Charge transfer with five strictly correlated electrons on 11 sites of a triangular lattice

A finite lattice model has five electrons, at most one per site. Along two unit vectors at 60°, the sites are A (2,0), B (1,1), C (2,1), D (3,1), E (1,2), F (2,2), G (3,2), H (4,2), J (0,3), K (1,3), L (2,3):

   A
  B C D
   E F G H
  J K L

The Coulomb pair energy 60/r is rounded to w = 60, 35, 30, 23, 20, 17, 17 at squared distances r² = 1, 3, 4, 7, 9, 12, 13. For 0 ≤ x ≤ 0.9 the mean occupations are ρ = A 0.2, B 0.4, C 0.3, D 1 − x, E 0.2, F 0.7, G 0.6, H x, J 0.1 + x, K 0.5, L 1 − x. A plan is a mixture of configurations (lists of occupied sites) with these means, and V(x) is the least mean repulsion of any plan.

The pair energies are
   B  C  D  E  F  G  H  J  K  L
A 60 60 35 35 30 23 17 23 23 20
B    60 30 60 35 23 17 35 30 23
C       60 60 60 35 23 30 35 30
D          35 60 60 35 23 30 35
E             60 30 20 60 60 35
F                60 30 35 60 60
G                   60 23 35 60
H                      17 23 35
J                         60 30
K                            60

Lower bounds. For a potential u on the sites, let c be the least of repulsion minus summed u over the 462 configurations. Averaging over a plan gives V(x) ≥ c + Σ u_i ρ_i(x), a line of slope u_H + u_J − u_D − u_L. Each u below is optimal at the stated x, and a configuration that attains c is in brackets.
1. At x = 0, u = (0, 15, 69, 87, 64, 127, 90, 0, 10, 67, 90) has c = 405 − 368 = 37 (ADEFL) and Σuρ = 393.9 − 167x, so V ≥ 430.9 − 167x.
2. At x = 0.9, u = (0, 24, 55, 50, 82, 100, 68, 14, 42, 75, 50) has c = 379 − 292 = 87 (AEFGJ) and Σuρ = 295 − 44x, so V ≥ 382 − 44x.
3. Lines 1 and 2 cross at x ≈ 0.40, where u = (0, 15, 59, 69, 68, 110, 82, 9, 23, 71, 73) has c = 366 − 290 = 76 (ADEGK) and Σuρ = 343.3 − 110x, so V ≥ 419.3 − 110x.
4. Lines 1 and 3 cross at x ≈ 0.20, where u = (0, 15, 68, 69, 68, 110, 73, 0, 14, 71, 73) has c = 405 − 320 = 85 (ADEFL) and Σuρ = 339.7 − 128x, so V ≥ 424.7 − 128x.
5. Lines 2 and 3 cross at x ≈ 0.57, where u = (0, 20, 58, 63, 70, 106, 86, 14, 33, 71, 63) has c = 366 − 290 = 76 (ADEGK) and Σuρ = 330 − 79x, so V ≥ 406 − 79x.
6. Lines 1 and 4 cross at x ≈ 0.16, where u = (0, 15, 69, 71, 60, 111, 74, 0, 6, 63, 74) has c = 405 − 316 = 89 (ADEFL) and Σuρ = 337.9 − 139x, so V ≥ 426.9 − 139x.
7. Lines 3 and 5 cross at x ≈ 0.43, where u = (0, 17, 59, 67, 66, 106, 90, 17, 32, 76, 69) has c = 366 − 299 = 67 (ADEGK) and Σuρ = 343.1 − 87x, so V ≥ 410.1 − 87x.
8. Lines 2 and 5 cross at x ≈ 0.69, where u = (0, 23, 58, 60, 79, 106, 83, 17, 39, 77, 63) has c = 366 − 299 = 67 (ADEGK) and Σuρ = 331.8 − 67x, so V ≥ 398.8 − 67x.
9. Lines 1 and 6 cross at x ≈ 0.14, where u = (0, 15, 69, 83, 60, 123, 86, 0, 6, 63, 86) has c = 405 − 352 = 53 (ADEFL) and Σuρ = 377.5 − 163x, so V ≥ 430.5 − 163x.
10. Lines 5 and 7 cross at x ≈ 0.51, where u = (0, 20, 59, 64, 70, 107, 87, 14, 33, 72, 64) has c = 366 − 293 = 73 (ADEGK) and Σuρ = 334.1 − 81x, so V ≥ 407.1 − 81x.
11. Lines 2 and 8 cross at x ≈ 0.73, where u = (0, 24, 57, 52, 79, 99, 70, 11, 39, 72, 52) has c = 379 − 287 = 92 (AEFGJ) and Σuρ = 297.7 − 54x, so V ≥ 389.7 − 54x.
12. Lines 2 and 11 cross at x = 0.77, where u = (0, 24, 57, 52, 82, 102, 70, 14, 42, 75, 52) has c = 379 − 296 = 83 (AEFGJ) and Σuρ = 302.2 − 48x, so V ≥ 385.2 − 48x.

Upper bounds. At both ends, and wherever the highest line changes, a plan attains it:
x = 0: 0.3 CDGKL + 0.2 BDFGL + 0.2 BDFKL + 0.1 ADEFL + 0.1 ADFJL + 0.1 DEFGL costs 0.3·440 + 0.2·446 + 0.2·423 + 0.1·405 + 0.1·351 + 0.1·495 = 430.9.
Lines 1 and 9, x = 0.4/4 = 0.1: 0.2 BDFKL + 0.2 CDGKL + 0.1 ADEGL + 0.1 ADFJL + 0.1 BDFGK + 0.1 BDFGL + 0.1 CFGJL + 0.1 DEFHL costs 0.2·423 + 0.2·440 + 0.1·368 + 0.1·351 + 0.1·423 + 0.1·446 + 0.1·423 + 0.1·405 = 414.2.
Lines 9 and 6, x = 3.6/24 = 0.15: 0.15 BDFGK + 0.15 BDFKL + 0.15 CDGKL + 0.15 CFGJL + 0.1 ADEGL + 0.1 ADFJL + 0.1 DEFHL + 0.05 BDFHL + 0.05 BDGKL costs 0.15·423 + 0.15·423 + 0.15·440 + 0.15·423 + 0.1·368 + 0.1·351 + 0.1·405 + 0.05·360 + 0.05·386 = 406.05.
Lines 6 and 4, x = 2.2/11 = 0.2: 0.2 BDFGK + 0.2 CFGJL + 0.1 ADEGL + 0.1 ADFJL + 0.1 BDFKL + 0.1 BDGKL + 0.1 CDHKL + 0.1 DEFHL costs 0.2·423 + 0.2·423 + 0.1·368 + 0.1·351 + 0.1·423 + 0.1·386 + 0.1·366 + 0.1·405 = 399.1.
Lines 4 and 3, x = 5.4/18 = 0.3: 0.2 BDFGK + 0.2 BDGKL + 0.2 CFHJL + 0.1 ADEGK + 0.1 ADFJL + 0.1 CFGJL + 0.1 DEFHL costs 0.2·423 + 0.2·386 + 0.2·350 + 0.1·366 + 0.1·351 + 0.1·423 + 0.1·405 = 386.3.
Lines 3 and 7, x = 9.2/23 = 0.4: 0.3 CFHJL + 0.2 BDFGK + 0.1 ADEGK + 0.1 AFGJL + 0.1 BDFHK + 0.1 BDGKL + 0.1 DEGJL costs 0.3·350 + 0.2·423 + 0.1·366 + 0.1·364 + 0.1·350 + 0.1·386 + 0.1·391 = 375.3.
Lines 7 and 10, x = 3/6 = 0.5: 0.3 CFHJL + 0.1 ADEGK + 0.1 AFGJL + 0.1 BDFGK + 0.1 BDFHK + 0.1 BDGJK + 0.1 BFGHK + 0.1 DEGJL costs 0.3·350 + 0.1·366 + 0.1·364 + 0.1·423 + 0.1·350 + 0.1·349 + 0.1·373 + 0.1·391 = 366.6.
Lines 10 and 5, x = 1.1/2 = 0.55: 0.25 CFHJL + 0.15 BDFHK + 0.1 ADEGK + 0.1 BDGJK + 0.1 BFGHK + 0.1 DEGJL + 0.05 AFGJK + 0.05 AFGJL + 0.05 BFGJL + 0.05 CFGHJ costs 0.25·350 + 0.15·350 + 0.1·366 + 0.1·349 + 0.1·373 + 0.1·391 + 0.05·372 + 0.05·364 + 0.05·384 + 0.05·373 = 362.55.
Lines 5 and 8, x = 7.2/12 = 0.6: 0.3 CFHJL + 0.1 ADEGK + 0.1 AFGJK + 0.1 BDFHK + 0.1 BDGJK + 0.1 BFGHJ + 0.1 BFGHK + 0.1 DEGJL costs 0.3·350 + 0.1·366 + 0.1·372 + 0.1·350 + 0.1·349 + 0.1·335 + 0.1·373 + 0.1·391 = 358.6.
Lines 8 and 11, x = 9.1/13 = 0.7: 0.2 AFGJK + 0.2 BFGHJ + 0.2 CFHJL + 0.1 BDFHK + 0.1 BDGJK + 0.1 CEGHK + 0.1 DEHJL costs 0.2·372 + 0.2·335 + 0.2·350 + 0.1·350 + 0.1·349 + 0.1·381 + 0.1·325 = 351.9.
Lines 11 and 12, x = 4.5/6 = 0.75: 0.2 AFGJK + 0.15 BFGHJ + 0.1 BDFHJ + 0.1 CEGHK + 0.1 CFHJL + 0.1 CGHJK + 0.1 DEHJL + 0.05 BDFHK + 0.05 BFGJK + 0.05 BFHJL costs 0.2·372 + 0.15·335 + 0.1·317 + 0.1·381 + 0.1·350 + 0.1·341 + 0.1·325 + 0.05·350 + 0.05·396 + 0.05·317 = 349.2.
Lines 12 and 2, x = 3.2/4 = 0.8: 0.2 AFGJK + 0.2 BFGHJ + 0.1 BDFHJ + 0.1 BFHJL + 0.1 CEGHK + 0.1 CFHJK + 0.1 CGHJK + 0.1 DEHJL costs 0.2·372 + 0.2·335 + 0.1·317 + 0.1·317 + 0.1·381 + 0.1·373 + 0.1·341 + 0.1·325 = 346.8.
x = 0.9: 0.3 BFGHJ + 0.2 CGHJK + 0.1 AEFGJ + 0.1 AFHJK + 0.1 BFHJK + 0.1 CFHJK + 0.1 DEHJL costs 0.3·335 + 0.2·341 + 0.1·379 + 0.1·318 + 0.1·342 + 0.1·373 + 0.1·325 = 342.4.
Mixing neighbouring plans attains it in between, so V is exact throughout. Its greatest sag below its end-to-end chord is 16.27, and relative to that the largest gap was 68% with 2 lines, 26% with 3 or 4, 6.3% with 5 to 7, 2.4% with 8 to 10 and 0.74% with 11.

At a kink two potentials are optimal, so their difference stops a combination of counts n from fluctuating:
x | slope | in every optimal plan
0.1 | −167 → −163 | n(ABCH) = 1
0.15 | −163 → −139 | n(DFGL) = 3
0.2 | −139 → −128 | 9n(EJK) + n(ABH) − n(D) = 9, and also n(EJK) = 1
0.3 | −128 → −110 | n(GHJ) − n(C) = 1
0.4 | −110 → −87 | 13n(J) + 12n(GH) + 9n(K) + 6n(B) + 4n(AC) + 2n(DE) = 29, and also n(GH) = 1
0.5 | −87 → −81 | 7n(E) + 6n(B) + 4n(FJ) + 3n(AC) − n(K) − 2n(L) = 9, and also n(KL) = 1
0.55 | −81 → −79 | n(ABEHJ) = 2
0.6 | −79 → −67 | 3n(E) + 2n(JK) + n(BH) − n(DG) = 3, and also n(ABL) = 1
0.7 | −67 → −54 | n(B) − n(C) − 5n(K) − 6n(H) − 7n(F) − 8n(D) − 11n(L) − 13n(G) = −25
0.75 | −54 → −48 | n(EFHJK) = 3
0.8 | −48 → −44 | n(CDFGL) = 2
For any bias b between −163 and −139, V(x) − bx is least at x = 0.15.